A particle in a polyiamond of 27 triangles

·· ·· ▲A ·· ·· ·· ··
▼B ▲C ▼D ▲E ▼F ▲G ··
▲H ▼I ▲J ▼K ▲L ▼M ▲N
▼O ▲P ▼Q ▲R ▼S ▲T ▼U
▲V ▼W ▲X ▼Y ▲Z ▼a ··

These equilateral triangles of side 1 are joined along their common edges. Bound the lowest eigenvalue λ₁ of the continuum −∇² with hard walls. Where is the particle?

Bounds are rounded outwards (lower ones down, upper ones up), and the tabulated levels μ are rounded down. Gaps come from the printed bounds.

The area is 27√3/4, so Faber–Krahn gives λ₁ ≥ 1.554. Along the three lattice directions, chord lengths ℓ are at most (4, 4, 4) in J, K, L, Q, R and S; (4, 4, 3) in E, I, M, P, T and Y; (4, 3, 3) in C, D, F, G, H, N, O, U, W, X, Z and a. Each chord costs at least π²/ℓ², |∇ψ|² is 2/3 of the three squared derivatives' sum, and no triangle, listed or not, has a smaller Σ1/ℓ² than the first, so λ₁ ≥ (2π²/3)(1/16 + 1/16 + 1/16) ≥ 1.233.

Crouzeix–Raviart functions are linear on each triangle and match only at edge midpoints. Their lowest level μ obeys μu = 16u − 4s, where s sums u over the other edges of an edge's two triangles. By Collatz–Wielandt, the largest s/u for any positive u on the 33 inner edges bounds μ from below:

edge | u | s | s/u ≤
AD | 28 | 46 + 54 = 100 | 3.572
BC | 28 | 46 + 54 = 100 | 3.572
CD | 46 | 28 + 28 + 54 + 54 = 164 | 3.566
CI | 54 | 28 + 46 + 43 + 78 = 195 | 3.612
DE | 54 | 28 + 46 + 42 + 77 = 193 | 3.575
EF | 42 | 54 + 77 + 21 = 152 | 3.620
EK | 77 | 54 + 42 + 93 + 89 = 278 | 3.611
FG | 21 | 42 + 34 = 76 | 3.620
GM | 34 | 21 + 67 + 34 = 122 | 3.589
HI | 43 | 54 + 23 + 78 = 155 | 3.605
HO | 23 | 43 + 39 = 82 | 3.566
IJ | 78 | 54 + 43 + 93 + 92 = 282 | 3.616
JK | 93 | 77 + 78 + 92 + 89 = 336 | 3.613
JQ | 92 | 78 + 93 + 73 + 88 = 332 | 3.609
KL | 89 | 77 + 93 + 67 + 85 = 322 | 3.618
LM | 67 | 34 + 89 + 85 + 34 = 242 | 3.612
LS | 85 | 89 + 67 + 85 + 66 = 307 | 3.612
MN | 34 | 34 + 67 + 19 = 120 | 3.530
NU | 19 | 34 + 33 = 67 | 3.527
OP | 39 | 23 + 73 + 45 = 141 | 3.616
PQ | 73 | 92 + 39 + 45 + 88 = 264 | 3.617
PW | 45 | 39 + 73 + 21 + 29 = 162 | 3.600
QR | 88 | 92 + 73 + 85 + 68 = 318 | 3.614
RS | 85 | 85 + 88 + 68 + 66 = 307 | 3.612
RY | 68 | 88 + 85 + 37 + 35 = 245 | 3.603
ST | 66 | 85 + 85 + 33 + 33 = 236 | 3.576
TU | 33 | 19 + 66 + 33 = 118 | 3.576
Ta | 33 | 66 + 33 + 19 = 118 | 3.576
VW | 21 | 45 + 29 = 74 | 3.524
WX | 29 | 45 + 21 + 37 = 103 | 3.552
XY | 37 | 68 + 29 + 35 = 132 | 3.568
YZ | 35 | 68 + 37 + 19 = 124 | 3.543
Za | 19 | 33 + 35 = 68 | 3.579

So μ ≥ 16 − 4×76/21 = 32/21, from EF and FG. Liu's bound 1/λ₁ ≤ 1/μ + (0.1893h)² allows for what such functions miss on triangles of side h. With h = 1 it gives λ₁ ≥ 1.444. From above, take a continuous piecewise linear ψ with these values on the lattice with h = 1/2, where dots lie on the wall:

             ·
           ·   ·
 ·   ·   ·   3   ·   ·   ·
   ·   3   7   8   7   5   ·
     ·   8  13  14  12   7   ·
   ·   7  14  18  18  14   7   ·
 ·   5  12  18  20  18  12   5   ·
   ·   7  14  18  18  14   7   ·
     ·   8  12  14  12   7   ·
   ·   2   6   7   7   5   ·
 ·   ·   ·   ·   ·   ·   ·

With Σψ² = 5249 and Σψψ′ = 14082 over neighbouring pairs, λ₁ ≤ 32(15747 − 14082)/(15747 + 14082) ≤ 1.787. On finer meshes, the same two methods give:

h | edges | μ | lower | upper | gap/upper | time
1/2 | 147 | 1.668 | 1.643 | 1.780 | 7.7% | 10 ms
1/4 | 618 | 1.6955 | 1.689 | 1.730 | 2.4% | 30 ms
1/8 | 2532 | 1.704 | 1.702 | 1.716 | 0.82% | 70 ms
1/16 | 10248 | 1.70732 | 1.7069 | 1.7108 | 0.23% | 0.8 s (also bounding λ₂ to λ₅)

Given λ₂ ≥ 4.19 from the last mesh, Lehmann–Goerisch with 1989 quartic functions narrows this to 1.7087755 ≤ λ₁ ≤ 1.7087842.

From the largest down, the probabilities in the best trial state, and in brackets those of the Crouzeix–Raviart eigenvector at h = 1 (both uncertified), are J 11.1% (11.3%), K 10.9% (11.0%), Q 10.7% (10.5%), R 10.2% (9.3%), L 10.2% (9.4%), S 10.0% (8.9%), I 4.4% (5.3%), E 4.3% (5.1%), P 4.0% (4.3%), Y 3.6% (3.3%), M 3.5% (3.2%), T 3.4% (3.0%) and the other 15 together 13.7% (15.4%).